Ground state of 4 logarithmic charges on the interval (0, 1) beside 2 fixed charges

4 classical unit charges move on the interval (0, 1), with the pair energy −ln|x − x′|. Each also has the energy U(x) = −2 ln|x| − 2 ln|x − 1|, from a charge 2 fixed at 0 and a charge 2 fixed at 1. Find the lowest energy E₀, and how close small clusters come to it from below.

Bounds are rounded outwards (lower ones down, upper ones up). Gaps come from the printed bounds.

With the order fixed, every term is convex, so the energy lies above its tangent plane and a stationary point is that sector's minimum. Following Stieltjes, let y = Π(x − x_i). The force on x_i from the other mobile charges is y″/(2y′), and must equal U′ = −2/x − 2/(x − 1). So (x² − x)y″ + (8x − 4)y′ vanishes at all 4 zeros of y, and is a multiple of y. The leading power fixes the factor as 44.

The operator acts as x ↦ 8x − 4, x² ↦ 18x² − 10x, x³ ↦ 30x³ − 18x², x⁴ ↦ 44x⁴ − 28x³. Matching powers from the top, each coefficient is the one before times −2, −9/13, −5/18, −1/11, so y is proportional to the shifted Jacobi polynomial 143x⁴ − 286x³ + 198x² − 55x + 5, with zeros at 0.18, 0.387, 0.613, 0.82.

The energy needs only symmetric functions. The discriminant Π(x_i − x_j)² is 3³·5²·11⁻³·13⁻⁵, while |y(0)| = 5·11⁻¹·13⁻¹ and |y(1)| = 5·11⁻¹·13⁻¹. So
E₀ = −1.5 ln 3 − 5 ln 5 + 5.5 ln 11 + 6.5 ln 13,
which lies between 20.165486 and 20.165487.

Cluster bounds, for comparison. Averaging over all subsets of m charges, E is 12/(m(m − 1)) times the mean energy of a subset in the weaker field tU, with t = (m − 1)/3. The same equation gives a subset's minimum. The last column is the gap per pair, relative to the unit coupling.
m | t | polynomial | best positions | minimum | factor | lower bound | gap
2 | 1/3 | 11x² − 11x + 2 | 0.239, 0.761 | 2.92264 | 6 | 17.535 | 44%
3 | 2/3 | 50x³ − 75x² + 33x − 4 | 0.2, 0.5, 0.8 | 9.65405 | 2 | 19.308 | 14%